A rotor, row by row in Fourier space

(a) A particle on a ring has H = (p − 1/4)² + V on 2π-periodic functions, with p = −i d/dθ and V = −2 cos θ − 4 cos 3θ. Enclose its lowest energy E₀.
(b) As in (a), with V = −10 cos θ − 4 cos 3θ.

Bounds are rounded outwards (lower ones down, upper ones up). Gaps and percentages come from the rounded numbers as printed.

(a) On e^(inθ), H has the diagonal dₙ = (n − 1/4)², with −1 at distance 1 and −2 at distance 3. For weights wₙ > 0, 2|ab| ≤ ta² + b²/t with t = wₘ/wₙ on each link shows that H ≥ E if (dₙ − E)wₙ ≥ Σ|Hₙₘ|wₘ, summed over m ≠ n, in every row. Start from w = 1 and raise the weights to the least integers that work.

For E = −3 the weights are 2, 3, 4, 6, 5, 3, 2 at n = −3, …, 3:
  n = −3: (217/16)·2 = 217/8 ≥ (1 + 3) + 2(1 + 6) = 18
  n = −2: (129/16)·3 = 387/16 ≥ (2 + 4) + 2(1 + 5) = 18
  n = −1: (73/16)·4 = 73/4 ≥ (3 + 6) + 2(1 + 3) = 17
  n = 0: (49/16)·6 = 147/8 ≥ (4 + 5) + 2(2 + 2) = 17
  n = 1: (57/16)·5 = 285/16 ≥ (6 + 3) + 2(3 + 1) = 17
  n = 2: (97/16)·3 = 291/16 ≥ (5 + 2) + 2(4 + 1) = 17
  n = 3: (169/16)·2 = 169/8 ≥ (3 + 1) + 2(6 + 1) = 18
Further out w = 1, the left side is at least 273/16 and the right at most 15. So E₀ ≥ −3.

For E = −12/5 the weights are 3, 7, 11, 20, 32, 26, 15, 9, 4, 2 at n = −4, …, 5:
  n = −4: (1637/80)·3 = 4911/80 ≥ (1 + 7) + 2(1 + 20) = 50
  n = −3: (1037/80)·7 = 7259/80 ≥ (3 + 11) + 2(1 + 32) = 80
  n = −2: (597/80)·11 = 6567/80 ≥ (7 + 20) + 2(1 + 26) = 81
  n = −1: (317/80)·20 = 317/4 ≥ (11 + 32) + 2(3 + 15) = 79
  n = 0: (197/80)·32 = 394/5 ≥ (20 + 26) + 2(7 + 9) = 78
  n = 1: (237/80)·26 = 3081/40 ≥ (32 + 15) + 2(11 + 4) = 77
  n = 2: (437/80)·15 = 1311/16 ≥ (26 + 9) + 2(20 + 2) = 79
  n = 3: (797/80)·9 = 7173/80 ≥ (15 + 4) + 2(32 + 1) = 85
  n = 4: (1317/80)·4 = 1317/20 ≥ (9 + 2) + 2(26 + 1) = 65
  n = 5: (1997/80)·2 = 1997/40 ≥ (4 + 1) + 2(15 + 1) = 37
Further out w = 1, the left side is at least 2397/80 and the right at most 28. So E₀ ≥ −12/5 = −2.4.

The amplitudes 1, 3, 5, 9, 14, 12, 6, 4, 2, 1 from n = −4 give E₀ ≤ [289/16 + 1521/16 + 2025/16 + 2025/16 + 49/4 + 81 + 441/4 + 121 + 225/4 + 361/16 − 2(3 + 15 + 45 + 126 + 168 + 72 + 24 + 8 + 2) − 4(9 + 42 + 60 + 54 + 56 + 24 + 6)]/(1 + 9 + 25 + 81 + 196 + 144 + 36 + 16 + 4 + 1) = −2063/912 < −2.262.

So −2.400 ≤ E₀ ≤ −2.262, a gap of 3.7% of the zero-point energy (3.70). Numerically (uncertified) E₀ ≈ −2.2963. On the same scale the lower bounds −3.000 and −2.400 miss it by 19% and 2.8%, and the upper by 0.93%.

(b) On e^(inθ), H has the diagonal dₙ = (n − 1/4)², with −5 at distance 1 and −2 at distance 3.

For E = −21/2 the weights are 2, 3, 5, 8, 10, 9, 7, 4, 2 at n = −4, …, 4:
  n = −4: (457/16)·2 = 457/8 ≥ 5(1 + 3) + 2(1 + 8) = 38
  n = −3: (337/16)·3 = 1011/16 ≥ 5(2 + 5) + 2(1 + 10) = 57
  n = −2: (249/16)·5 = 1245/16 ≥ 5(3 + 8) + 2(1 + 9) = 75
  n = −1: (193/16)·8 = 193/2 ≥ 5(5 + 10) + 2(2 + 7) = 93
  n = 0: (169/16)·10 = 845/8 ≥ 5(8 + 9) + 2(3 + 4) = 99
  n = 1: (177/16)·9 = 1593/16 ≥ 5(10 + 7) + 2(5 + 2) = 99
  n = 2: (217/16)·7 = 1519/16 ≥ 5(9 + 4) + 2(8 + 1) = 83
  n = 3: (289/16)·4 = 289/4 ≥ 5(7 + 2) + 2(10 + 1) = 67
  n = 4: (393/16)·2 = 393/8 ≥ 5(4 + 1) + 2(9 + 1) = 45
Further out w = 1, the left side is at least 529/16 and the right at most 31. So E₀ ≥ −21/2 = −10.5.

For E = −49/5 the weights are 2, 5, 10, 19, 31, 39, 36, 25, 14, 7, 3, 2 at n = −5, …, 6:
  n = −5: (2989/80)·2 = 2989/40 ≥ 5(1 + 5) + 2(1 + 19) = 70
  n = −4: (2229/80)·5 = 2229/16 ≥ 5(2 + 10) + 2(1 + 31) = 124
  n = −3: (1629/80)·10 = 1629/8 ≥ 5(5 + 19) + 2(1 + 39) = 200
  n = −2: (1189/80)·19 = 22591/80 ≥ 5(10 + 31) + 2(2 + 36) = 281
  n = −1: (909/80)·31 = 28179/80 ≥ 5(19 + 39) + 2(5 + 25) = 350
  n = 0: (789/80)·39 = 30771/80 ≥ 5(31 + 36) + 2(10 + 14) = 383
  n = 1: (829/80)·36 = 7461/20 ≥ 5(39 + 25) + 2(19 + 7) = 372
  n = 2: (1029/80)·25 = 5145/16 ≥ 5(36 + 14) + 2(31 + 3) = 318
  n = 3: (1389/80)·14 = 9723/40 ≥ 5(25 + 7) + 2(39 + 2) = 242
  n = 4: (1909/80)·7 = 13363/80 ≥ 5(14 + 3) + 2(36 + 1) = 159
  n = 5: (2589/80)·3 = 7767/80 ≥ 5(7 + 2) + 2(25 + 1) = 97
  n = 6: (3429/80)·2 = 3429/40 ≥ 5(3 + 1) + 2(14 + 1) = 50
Further out w = 1, the left side is at least 3909/80 and the right at most 37. So E₀ ≥ −49/5 = −9.8.

The amplitudes 1, 2, 4, 7, 12, 15, 14, 10, 5, 3, 1 from n = −5 give E₀ ≤ [441/16 + 289/4 + 169 + 3969/16 + 225 + 225/16 + 441/4 + 1225/4 + 3025/16 + 2025/16 + 361/16 − 10(2 + 8 + 28 + 84 + 180 + 210 + 140 + 50 + 15 + 3) − 4(7 + 24 + 60 + 98 + 120 + 75 + 42 + 10)]/(1 + 4 + 16 + 49 + 144 + 225 + 196 + 100 + 25 + 9 + 1) = −59467/6160 < −9.653.

So −9.800 ≤ E₀ ≤ −9.653, a gap of 3.4% of the zero-point energy (4.30). Numerically (uncertified) E₀ ≈ −9.6960. On the same scale the lower bounds −10.500 and −9.800 miss it by 19% and 2.4%, and the upper by 1.0%.